8 + 4 unequal charges on the sphere S² with the Gaussian core exp(−3r²)

12 classical particles lie on the unit sphere in ℝ³: 8 of kind A with charge q = 1 and 4 of kind B with charge q = 2. A pair at chord distance r has the energy qq′ times exp(−3r²). Enclose the lowest total energy E₀.

Bounds are rounded outwards (lower ones down, upper ones up). Unless stated otherwise, gaps come from the printed bounds.

With t = x·y = 1 − r²/2, two unit charges have f(t) = exp(6t − 6). The zonal polynomials of S² are P₁ = t, P₂ = (3t² − 1)/2, P₃ = (5t³ − 3t)/2, P₄ = (35t⁴ − 30t² + 3)/8, … By the addition theorem, Σ_ij z_i z_j P_k(t_ij) ≥ 0 for any weights z.

First take z = q. Then any h = Σ c_k P_k ≤ f with c₁, c₂, … ≥ 0 gives E₀ ≥ [256c₀ − 24h(1)]/2, as Σq = 16 and Σq² = 24. That is the Delsarte–Yudin problem for M = 32/3 ≈ 10.667 equal particles. If their low multipoles vanished, a particle's partners would have Σ t^j = M⟨t^j⟩ − 1, with the uniform average ⟨t^j⟩, that is −1, 2.5556, −1, 1.1333, −1, … The best h of degree m touches f at the nodes t of their Gauss or Radau rule, with weights w, and proves 12 Σ w f. The table uses the unrounded t and w.
m | t (w) | f(t) | lower bound
1 | −3/29 (9.67) | 0.001333 | 0.15
2 | −1 (2.32), 7/39 (7.35) | 6.144×10⁻⁶, 0.007277 | 0.64
3 | −0.656 (4.39), 0.356 (5.28) | 4.846×10⁻⁵, 0.02096 | 1.330
4 | −1 (0.74), −0.508 (4.18), 0.394 (4.74) | 6.144×10⁻⁶, 0.0001176, 0.02631 | 1.502

A single h touches f at the same t for all pairs, whatever their charges. Instead give pairs of the kinds a and b their own h_ab = c_ab + Σ G_k[a, b] P_k ≤ f. If the matrices G_k are positive semidefinite, each multipole term T_k = ½ Σ_ij q_i q_j G_k[a_i, a_j] P_k(t_ij) is nonnegative, and E is a constant plus Σ_pairs qq′(f − h_ab) + Σ T_k. A certificate of degree 4, checked in interval arithmetic, is
h_AA = 0.051676 + 0.13157 P₁ + 0.13773 P₂ + 0.09294 P₃ + 0.03511 P₄
h_AB = 0.040458 + 0.0965 P₁ + 0.09571 P₂ + 0.05667 P₃ + 0.017 P₄
h_BB = 0.030669 + 0.07078 P₁ + 0.06651 P₂ + 0.03464 P₃ + 0.00824 P₄
The G_k pass an exact positivity test, with determinants 2.7×10⁻⁷, 1.8×10⁻⁸, 8.0×10⁻⁶, 3.1×10⁻⁷. The constant is qq′c_ab for each pair, less ½q² Σ_k G_k[a, a] for each particle:
E₀ ≥ 28 × 0.051676 + 64 × 0.040458 + 24 × 0.030669 − 4 × 0.39735 − 8 × 0.18017 = 1.741536.

Semidefinite programs give the best certificates. The middle columns are the dual optimum's nearest shell with at least 0.05 partners, as t (partners), and are uncertified.
degree | A around A | A around B | B around B | lower bound | seconds
1 | −0.055 (7) | −0.103 (8) | −0.151 (3) | 0.15 | 0.05
2 | 0.25 (5.69) | 0.181 (5.51) | 0.112 (2.7) | 0.68 | 0.06
4 | 0.532 (3.21) | 0.395 (3.51) | 0.287 (1.93) | 1.7423 | 0.1
5 | 0.523 (3.67) | 0.409 (2.56) | 0.305 (2.6) | 1.7606 | 0.1
9 | 0.521 (3.76) | 0.408 (2.41) | 0.315 (2.68) | 1.7651 | 0.2
16 | 0.522 (3.73) | 0.409 (2.45) | 0.315 (2.64) | 1.7659 | 0.5

The best of 800 numerical descents (point group C2v) has its nearest pairs in these ranges (up to four in a row).
pairs | t (partners) | energy of all such pairs
A around A | 0.54 to 0.47 (3.75), −0.22 (0.25), −0.32 (2), −0.46 (0.5) | 0.8142
A around B | 0.46 to 0.41 (2.5), −0.36 to −0.4 (1.5), −0.5 to −0.51 (2), −0.61 (1) | 0.6205
B around B | 0.33 to 0.29 (2.5), −0.66 (0.5) | 0.3449
So 1.7659 ≤ E₀ ≤ 1.7796. Relative to the upper bound, the gap is 16% with a single h of degree 4, and with matrices 92% at degree 1, 62% at 2, 2.1% at 4, 1.1% at 5, 0.81% at 9 and 0.77% at 16.

From unrounded values, the last gap comes from f − h on AB pairs (19%), f − h on AA pairs (19%), T₆ (12%), T₂ (10%) and other terms, each no larger (40% in all). In the degree-16 certificate, the top eigenvectors of G₁, G₂, …, times the charges, weight a B 1.43, 1.34, 1.15, 0.82, 0.21 times as much as an A, against the charge ratio 2.